Delsarte–Yudin and Cohn–Woo three-point bounds for 7 particles on the sphere S² with the Riesz repulsion 1/r⁶

N = 7 classical particles lie on the unit sphere in ℝ³, and r is the chord between two. The energy E sums 1/r⁶ over all 21 pairs, and E₀ is its minimum.

Bounds are rounded outwards (lower ones down, upper ones up). The percentages that pairs and triples leave or close come from the printed bounds.

With t = x·y = 1 − r²/2, a pair has f(t) = 1/(2 − 2t)³. The zonal polynomials of S² are P₁ = t, P₂ = (3t² − 1)/2, P₃ = (5t³ − 3t)/2, P₄ = (35t⁴ − 30t² + 3)/8, … By the addition theorem, each structure factor S_k = 1 + (2/7) Σ_pairs P_k(t) is a sum of squares. For h = Σ c_k P_k,
E = 24.5 c₀ − 3.5 h(1) + Σ_pairs (f − h) + 3.5 Σ_(k≥1) c_k S_k,
so E₀ ≥ 24.5 c₀ − 3.5 h(1) if h ≤ f and c₁, c₂, … ≥ 0.

Where should h touch f? The uniform moments are ⟨t^j⟩ = 0, 1/3, 0, 1/5, … If S₁ to S_m vanished, a particle's 6 partners would have Σ t^j = 7⟨t^j⟩ − 1 = −1, 4/3, −1, 2/5, … up to j = m. Rule m, the Gauss or Radau quadrature for these sums, puts w partners at each root t of a polynomial. As f's derivatives are nonnegative, its Hermite interpolant there is an h ≤ f. Each has c_k ≥ 0, and proves E₀ ≥ 3.5 Σ w f. The last column is the rule's own 1 + Σ w P_(m+1)(t), which no real configuration can make negative. All entries are calculated from the unrounded t and w.
m | polynomial | t (w) | f(t) | lower bound | S_(m+1)
1 | 6t + 1 | −1/6 (6) | 0.07872 | 1.65 | −1.8
2 | (t + 1)(15t − 1) | −1 (1.31), 1/15 (4.69) | 0.01563, 0.1537 | 2.594 | −0.78
3 | 9t² + 6t − 1 | −0.805 (1.94), 0.138 (4.06) | 0.02127, 0.1952 | 2.918 | 1.8
At m = 4, the rule has a root outside (−1, 1). Rule 3 has S₅ = 2.7, S₆ = −0.56, S₇ = 0.48, S₈ = 1.3, S₉ = 1.7. Imposing S_k ≥ 0 up to k = 16 gives 2.938.

For an explicit h of degree 3, round the nodes to −0.8, −0.8, 0.1, 0.1 (doubled where h is tangent). Calculated unrounded and shown to 4 decimals, f's divided differences are
order 0: 0.0214, 0.0214, 0.1715, 0.1715
order 1: 0.0357, 0.1667, 0.5716
order 2: 0.1455, 0.4498
order 3: 0.3381
h = 0.0214 + 0.0357(t + 0.8) + 0.1455(t + 0.8)² + 0.3381(t + 0.8)²(t − 0.1)
= 0.1215 + 0.4309t + 0.6527t² + 0.3381t³
= 0.3391 + 0.6337 P₁ + 0.4351 P₂ + 0.1352 P₃.
Here f − h = (t + 0.8)²(t − 0.1)² f⁽⁴⁾(ξ)/24 ≥ 0, h(1) = 1.543 and E₀ ≥ 2.90.

Could real particles follow rule 3? Call its shells A, B. The polynomials ℓ_a = Σ ℓ_ak P_k that are 1 on shell a and 0 on the others are 0.1464 − 1.0607 P₁, 0.8536 + 1.0607 P₁. Sums of their products would be uniform averages, so a pair in shell c, at t, would carry 7 Σ ℓ_ak ℓ_bk P_k(t)/n_k − ℓ_a(1)δ_bc − ℓ_b(1)δ_ac triangles with the other sides a and b, where n_k = 1, 3 counts harmonics. The table uses the unrounded t and ℓ.
ab on c | Gram determinant | count
AA on A | −1.985 | −0.134
AB on A | −0.135 | 1.073
BB on A | 0.284 | 2.987
AA on B | −0.135 | 0.513
AB on B | 0.284 | 1.427
BB on B | 0.948 | 1.634
The count is negative for AA on A. The count is positive, although a negative determinant forbids the triangle, for AB on A and AA on B. About one particle, each of its B partners would see others at azimuthal cosines −0.84 (×1.427), 0.121 (×1.634), so (from the unrounded values) their structure factors on S¹ would start 0, 0, 0.63, 1.5, 3.31, −1.58, first negative at k = 6.

For three distinct particles x, y, z let u = x·y, v = x·z, p = y·z − uv and q = (1 − u²)(1 − v²). The zonal polynomials of the azimuths about x become Q₀ = 1, Q₁ = p, Q₂ = 2p² − q, Q₃ = 4p³ − 3pq, Q₄ = 8p⁴ − 8p²q + q², Q₅ = 16p⁵ − 20p³q + 5pq², … Averaged over triples, M_k[i, j] = 5⟨u^i v^j Q_k⟩ + ⟨u^(i+j) (1 − u²)^k⟩ is positive semidefinite, by the same addition theorem, and the Gram determinant requires q ≥ p². A semidefinite program adds this up to total degree D, and interval arithmetic verifies its bound.
D | moments | nearest shells t (w) with w > 0.06, uncertified | lower bound | seconds
6 | 22 | −1 (0.3), −0.75 (1.7), −0.08 (0.8), 0.19 (3.2) | 3.068 | 0.3
8 | 40 | −0.99 (0.1), −0.83 (1.4), −0.36 (0.9), 0.04 (1.2), 0.24 (2.4) | 3.1924 | 0.5
10 | 66 | …, −0.85 (0.9), −0.61 (0.8), −0.24 (0.7), 0.16 (2.1), 0.26 (1.2) | 3.2145 | 0.95
12 | 101 | …, −0.87 (0.8), −0.67 (0.8), −0.38 (0.7), 0.04 (0.9), 0.23 (2.7) | 3.2176 | 3.8
14 | 146 | …, −0.76 (0.8), −0.49 (0.8), −0.25 (0.4), 0.11 (1.2), 0.24 (2.2) | 3.22290 | 9.8
16 | 203 | …, −0.56 (0.8), −0.33 (0.4), 0.01 (0.5), 0.2 (2.6), 0.29 (0.5) | 3.22505 | 26

The best of 1000 numerical descents has, numerically, the point group C3v and 3 kinds of site (3 + 3 + 1). Its pairs lie at t = −0.907 (×3), −0.646 (×3), −0.395 (×3), 0.126 (×3), 0.197 (×6), 0.265 (×3), where f = 0.01802, 0.02802, 0.04609, 0.1874, 0.2411, 0.3150 (at the unrounded t). Its verified energy gives 3.22505 ≤ E₀ ≤ 3.23004. Pairs alone leave 9.0% of the upper bound. Triples close 44.5% of that at D = 6, 87.1% at D = 8, 94.7% at D = 10, 95.7% at D = 12, 97.6% at D = 14 and 98.3% at D = 16, leaving 0.15%.

At D = 8 the gain over pairs (uncertified) falls to 42% without M₁, 71% without M₂ and 68% without M₃. It stays above 95% without any one of q ≥ p², M₀ and M₄. At D = 16, S₁ to S₇ are 0.0025, 0.0090, 0.24, 1.6, 2.0, 0.73, 0.19 in the relaxed optimum and 0.0029, 0.0054, 0.26, 1.6, 2.0, 0.83, 0.14 in the trial. On the trial, the certificate's slack comes from penalized triangles (46%), M₃ (28%), M₀ (9%), M₁ (6%) and smaller terms (11%). No pair's slack can exceed the gap, so interval bounds on it show that a ground state has every r in [0.69, 0.73] or [1.02, 2].